Stability against breakup of charges (−3, −3, +4, +3) of masses (10, 10, 1, 1)

Four point charges move in continuous three-dimensional space, with H = Σ pᵢ²/2mᵢ + Σᵢ<ⱼ qᵢqⱼ/rᵢⱼ and ħ = 1. Particles 1 to 4 have charges −3, −3, +4, +3 and masses 10, 10, 1, 1. E is the bottom of the spectrum, at zero total momentum, with identical particles symmetric in space. Labels such as 13 name groups of particles. Is there a bound state, and by how much?

All bounds are rounded outwards (lower ones down, upper ones up), with T and the required −V rounded up. Percentages come from the printed numbers and, except the first trial function's, are rounded down.

By the HVZ theorem the continuum starts at the lowest breakup into two fragments. A trial energy proves binding only against lower bounds on those. A fragment with no attraction counts as 0, and a pair with attraction −g/r and ν = 1/mᵢ + 1/mⱼ has −g²/(2ν). Triples are bounded below by a verified local energy (Barta) or by their pairs. Upper bounds come from Gaussians or from their own breakups. Rounded outwards:
13, 23: g = 12, ν = 1.1, energy [−65.455, −65.454]
14, 24: g = 9, ν = 1.1, energy [−36.819, −36.818]
123: [−87.659, −87.492], at least 33% below its pair 13
124: [−40.756, −40.645], at least 10% below its pair 14
134, 234: [−65.594, −65.454], not shown to be below its pair 13

The breakups, up to symmetry, are:
fragments | their charges | energy
13 + 24 | +1, 0 | [−102.274, −102.272]
123 + 4 | −2, +3 | [−87.659, −87.492]
134 + 2 | +4, −3 | [−65.594, −65.454]
124 + 3 | −3, +4 | [−40.756, −40.645]
12 + 34 | −6, +7 | 0
The lowest is 13 + 24.

A first trial function is exp(−Σ aᵢⱼrᵢⱼ²), with a₁₃ = a₂₃ = 17, a₁₄ = a₂₄ = 5.7 and the rest zero. Its kinetic energy is (3/2)Σaν ≈ (3/2)(2 × 17 × 1.1 + 2 × 5.7 × 1.1) ≈ 74.9. Each ⟨1/r⟩ is √(8/(πΩ)), where Ω is the pair's resistance in a network of conductances aᵢⱼ: Ω₁₂ = 0.08811, Ω₁₃ = Ω₂₃ = 0.05144, Ω₁₄ = Ω₂₄ = 0.1097, Ω₃₄ = 0.1171. The potential energy is 9 × 5.376 − 24 × 7.036 − 18 × 4.818 + 12 × 4.663 ≈ −151.2. The total, about −76.3, is 25% short of −102.274.

Sums of such Gaussians, symmetrized and with every aᵢⱼ locally optimized as a random search adds terms, under a growing cap on their widths, give in ball arithmetic the upper bounds U. Margins are relative, and rounded down.
Gaussians | U | margin below −102.274 | seconds
1 | −91.0 | −11.1% | 0.01
3 | −104.7 | 2.37% | 0.05
8 | −111.0 | 8.53% | 0.2
20 | −112.675 | 10.1% | 0.6
60 | −112.973 | 10.4% | 1.8
200 | −112.997 | 10.4% | 10

U first passes −102.274 with three Gaussians. The system is bound, by at least 10.7. A separate splitting of H into triples gives E ≥ −137.46, so the binding energy is at most 35.2.

In the last trial state (⟨1/r⟩ is rounded so as to raise the energy, and ⟨r⟩ is uncertified):
pairs | qᵢqⱼ | ⟨1/r⟩ | ⟨r⟩ | ⟨r⟩ of the pair alone
12 | +9 | 6.1677 | 0.191 | –
13, 23 | −12 | 9.1496 | 0.165 | 0.138
14, 24 | −9 | 6.5461 | 0.226 | 0.183
34 | +12 | 4.6598 | 0.277 | –
Its potential energy is thus V ≤ −225.99, and its kinetic energy is found to be T ≤ 70.355/m₁ + 70.355/m₂ + 68.484/m₃ + 30.443/m₄. For other masses the same state, best dilated, gives E ≤ −V²/(4T). That proves binding if it's below each breakup whose fragments don't have opposite charges, since a 1/r tail binds any that do. For example:
change | T | E ≤ | those breakups ≥ | verdict
m₁ × 0.8 | 114.76 | −111.25 | −101.46 (14 + 23) | bound
m₁ × 1.25 | 111.60 | −114.40 | −103.49 (13 + 24) | bound
m₃ × 0.8 | 130.12 | −98.12 | −90.16 (13 + 24) | bound
m₃ × 1.25 | 99.302 | −128.57 | −116.82 (13 + 24) | bound
m₄ × 0.8 | 120.61 | −105.86 | −95.46 (13 + 24) | bound
m₄ × 1.25 | 106.91 | −119.42 | −110.46 (13 + 24) | bound
m₁ and m₂ × 0.8 | 116.52 | −109.57 | −100.00 (13 + 24) | bound
m₁ and m₂ × 1.25 | 110.19 | −115.87 | −104.17 (13 + 24) | bound
At the original masses it's enough that −V ≥ 215.01 > √(4 × 113.00 × 102.274). The repulsions add up to at most 111.5 and can only raise thresholds, so they could all be 9.8% stronger.

Suppose that only one level of the trial state's symmetry lay below ρ = −102.274, which isn't proved. With the state's variance of 224 and ρ − U ≥ 10.7, Temple's inequality would give E ≥ −112.99733 − 224/10.7 ≥ −134.0. A further calculation, which weights the residual by the inverse kinetic energy (Lehmann and Goerisch), would give −113.0195. Without the hypothesis, this shows only that some level lies between that value and ρ.